Two qubits with antisymmetric exchange, and one mode with transverse coupling

With Pauli matrices X, Y, Z and an untruncated oscillator a, in units of a's quantum,
H = 0.25(Z₁ + Z₂) + X₁Z₂ − Z₁X₂ + a†a + 0.8(X₁ + X₂)(a + a†).
Bound the ground energy E from below, by sums of squares and by constraints on the ground state's moments.

Bounds are rounded outwards (lower ones down, upper ones up). Gaps and percentages come from the printed numbers, unless stated otherwise.

H is real. A Ritz state with up to 16 quanta gives E ≤ −3.04508, which is S ≈ 0.984 below the uncoupled level at −2.06155. Dropping the square A†A with A = 0.8(X₁ + X₂) + a leaves −1.28 + 0.25(Z₁ + Z₂) − 1.28X₁X₂ + X₁Z₂ − Z₁X₂, so E ≥ −3.7067, a gap of 0.67 S.

Any other squares A†A may be dropped too, if what remains acts on the qubits alone. Letting A combine a, a† and qubit operators of the same symmetry gives −3.1723, closing 81% of that gap. Further terms in A, the best pair first, with the runners-up in brackets:
X₁X₂a and X₁X₂a†: −3.0654, 97% closed (in their place, the pair with Y₁Y₂a would reach about −3.1159 and that with X₁Z₂a −3.1230).

Pruned and rounded, such a certificate is H = R + Σ Qᵢⱼvᵢ†vⱼ, with Q positive semidefinite and given by its lower triangle:
v = (X₁, Z₁, X₂, Z₂, a, a†, X₁X₂a, X₁X₂a†),
Q = [0.64; −0.296, 0.137; 0.64, −0.296, 0.64; 0.296, −0.137, 0.296, 0.137; 0.4, −0.185, 0.4, 0.185, 0.25; −0.4, 0.185, −0.4, −0.185, −0.25, 0.25; 0.4, −0.185, 0.4, 0.185, 0.25, −0.25, 0.25; 0.4, −0.185, 0.4, 0.185, 0.25, −0.25, 0.25, 0.25].
Expanding reproduces H's terms with oscillators, here up to adjoints:
X₁a: 0.4 − 0.4 + 0.4 + 0.4 = 0.8
X₂a: 0.4 + 0.4 + 0.4 − 0.4 = 0.8
a†a: 0.25 + 0.25 + 0.25 + 0.25 = 1
Z₁a: −0.185 + 0.185 = 0
Z₂a: 0.185 − 0.185 = 0
iX₁Y₂a: 0.185 − 0.185 = 0
iY₁X₂a: −0.185 + 0.185 = 0
a²: −0.25 + 0.25 = 0
X₁X₂a²: 0.25 − 0.25 = 0
X₁X₂a†a: 2·0.25 − 2·0.25 = 0
What remains is R = −2.054 + 0.25(Z₁ + Z₂) − 0.78X₁X₂ + 0.408(X₁Z₂ − Z₁X₂) + 0.274Z₁Z₂, whose lowest eigenvalue gives E ≥ −3.108. This short version closes 90% of the first gap.

Allowing every A that is linear in the oscillator is the same as minimizing ⟨H⟩ over moments of degree 2 with all ⟨A†A⟩ ≥ 0, and gives −3.0612. An eigenstate also has ⟨[H, O]⟩ = 0, which that optimum violates. Of the most violated cases, these four gain most, with shares from unrounded bounds:
[H, Z₂a] = −0.8iY₂ − 0.8X₁Z₂ − Z₂a + 2iZ₁Y₂a − 1.6i(Y₂a² + Y₂a†a) has the mean −0.30. Imposed alone, it closes 26% of what is left.
[H, Z₁a] = −0.8iY₁ − 0.8Z₁X₂ − Z₁a − 2iY₁Z₂a − 1.6i(Y₁a² + Y₁a†a) has the mean 0.30. Imposed alone, it closes 26% of what is left.
[H, X₁X₂a²] = −1.6(X₁a + X₂a) − 2i(Y₁a² − Y₂a²) − 2X₁X₂a² + 0.5i(X₁Y₂a² + Y₁X₂a²) has the mean 0.53. Imposed alone, it closes 14% of what is left.
[H, iY₁X₂a] = −0.8iY₁ − 0.8Z₁X₂ − 2X₁a + 0.5(X₁X₂a − Y₁Y₂a) − iY₁X₂a − 1.6(Z₁X₂a² + Z₁X₂a†a) has the mean −0.30. Imposed alone, it closes 5.6% of what is left.
A ground state has ⟨O†[H, O]⟩ ≥ 0 as well, since O cannot lower its energy. One case limits the fourth moment:
O = a²: ⟨1.6(X₁a†²a + X₂a†²a) + 2a†²a²⟩ ≤ 0.

In the table O runs over the products whose commutator fits the degree, and ⟨Oᵢ†[H, Oⱼ]⟩ is a positive matrix.
constraints | moments | lower bound | gap/S | time
degree 2: squares | 51 | −3.0612 | 0.016 | 10 ms
and [H, O] | 51 | −3.0491 | 0.0041 | 20 ms
and O†[H, O] | 51 | −3.0472 | 0.0022 | 50 ms
degree 4: squares alone | 125 | −3.0612 | 0.016 | 60 ms
and O†[H, O] for O = a² | 125 | −3.0535 | 0.0086 | 30 ms
and [H, O] | 125 | −3.0464 | 0.0013 | 50 ms
and O†[H, O] | 125 | −3.04580* | 7.3e-4 | 0.3 s
*Proved, but the solver was too inaccurate to tell whether these constraints give more.
Squares of degree 4 alone gain nothing, as their quartic terms cannot cancel. The solver's residuals are bounded with the ground state's ‖aᵏψ‖ ≤ 1.6ᵏ, which follows from taking those powers for O. Maximizing ⟨H⟩ under the last row's constraints gives E ≤ −3.0375 with no trial state.

With ⟨H⟩ held below the Ritz bound, the sixth row encloses these moments of the equal mixture of ground states:
moment | first row's optimum (uncertified) | proved
⟨Z₁⟩ | −0.118 | [−0.24, 0.01]
⟨Z₂⟩ | −0.118 | [−0.24, 0.01]
⟨X₁Z₂⟩ | −0.471 | [−0.51, −0.44]
⟨Z₁X₂⟩ | 0.471 | [0.44, 0.51]
⟨X₁a⟩ | −1.229 | [−1.22, −1.16]
⟨X₂a⟩ | −1.229 | [−1.22, −1.16]
⟨a²⟩ | 1.967 | [1.86, 1.94]
⟨a†a⟩ | 1.873 | [1.72, 1.82]